Proving the ground-state spin of ions of spin 1 and 3/2 bridged by a radical ligand as the crystal field varies

The cluster has six orbitals and six electrons, with model parameters in eV:
- ion A: orbitals d₁ and d₂ at ε = −12.5; U = 8, J = 1
- ligand L: orbital π at ε = −0.5; U = 3
- ion B: orbitals d₁, d₂ and d₃ at ε = −18.5; U = 8, J = 1
Each atom has Σ εᵢnᵢ + U Σ nᵢ↑nᵢ↓, plus Kanamori's (U − 5J/2)nᵢnⱼ − 2J Sᵢ·Sⱼ + J(c†ᵢ↑c†ᵢ↓cⱼ↓cⱼ↑ + h.c.) for each pair of its orbitals. The hopping −t Σσ (c†ᵢσ cⱼσ + h.c.) has t = 0.3 for A(d₁)–L(π), B(d₁)–L(π) and A(d₁)–B(d₁).

Let H(λ) be this Hamiltonian with λ eV added to the levels of A(d₁) and B(d₁). E(S) is the finite model's lowest energy with six electrons and total spin S. Which spin is lowest at each point of 0 ≤ λ ≤ 4?

Lower bounds are rounded down, intervals where the spin is proved are rounded inwards, and those that contain a crossing outwards. Percentages come from the printed intervals.

Values on a grid prove nothing in between, but each E is a minimum of functions linear in λ, and so is concave. It therefore lies above the chord through any two lower bounds, between their points, and below the straight line ⟨H(λ)⟩ of any one trial state, whose slope is that state's occupation of the raised orbitals. The lower bounds below come from verified Cholesky factorizations (the numbers of multiplets are 189 for S = 1 and 35 for S = 2; 0.3 s in all), and the lines from the lowest state at each point, rounded upwards.

λ | E(1) ≥ | line above E(1) | E(2) ≥ | line above E(2) | other spins ≥
0 | −61.1256 | −61.1255 + 2.0445λ | −61.1412 | −61.1411 + 2.0606λ | −61.0919
1 | −59.0965 | −61.115 + 2.0187λ | −59.1016 | −61.1268 + 2.0254λ | −59.0751
1.8 | −57.4852 | −61.1038 + 2.0104λ | −57.4862 | −61.1118 + 2.0143λ | −57.4685
2 | −57.0833 | −61.1012 + 2.009λ | −57.0836 | −61.1083 + 2.0125λ | −57.0673
2.5 | −56.0795 | −61.0949 + 2.0062λ | −56.0783 | −61.1 + 2.0088λ | −56.0651
2.8 | −55.4783 | −58.5168 + 1.0853λ | −55.4760 | −61.0954 + 2.007λ | −55.4641
3 | −55.2624 | −58.4851 + 1.0743λ | −55.2115 | −58.4104 + 1.0664λ | −55.0635
3.8 | −54.4157 | −58.3888 + 1.0456λ | −54.3695 | −58.3275 + 1.0416λ | −54.3162
4 | −54.3233 | −54.6882 + 0.0913λ | −54.1616 | −58.3117 + 1.0376λ | −54.3004

The lines above E(2) from λ = 0 and 1 meet at λ ≈ 0.40625, at a height of −60.3040. The nearest rival chord, under E(1), is at −60.3013 there and clears both ends too, so S = 2 on that whole interval. Between λ = 2.5 and 2, the chord under E(2) minus the line −61.0949 + 2.0062λ above E(1) goes from 0.0011 to −0.0011, which gives S = 1 from 2.5 down to 2.25. The points were chosen one at a time, each near the middle of a long stretch that was still open. Using every interval's chords and the lines from its two ends, they decide this much:

point added | proved | share of the range left open
0 and 4 | S = 2 on (0, 0.04); S = 1 on (3.99, 4) | 99%
2 | S = 2 on (0, 0.39); S = 1 on (3.99, 4) | 90%
3 | S = 2 on (0, 0.39); S = 1 on (2.94, 3.63) and (3.97, 4) | 72%
1 | S = 2 on (0, 1.4); S = 1 on (2.94, 3.63) and (3.97, 4) | 47%
2.5 | S = 2 on (0, 1.4); S = 1 on (2.25, 2.5), (2.93, 3.63) and (3.97, 4) | 41%
1.8 | S = 2 on (0, 2); S = 1 on (2.25, 2.5), (2.93, 3.63) and (3.97, 4) | 26%
2.8 | S = 2 on (0, 2); S = 1 on (2.25, 3.63) and (3.97, 4) | 15%
3.8 | S = 2 on (0, 2); S = 1 on (2.25, 4) | 6.3%

The quintet and the triplet cross somewhere in 2.00 ≤ λ ≤ 2.25. At λ = 2 their lines' slopes are 2.0125 and 2.009, so raising λ favours the triplet.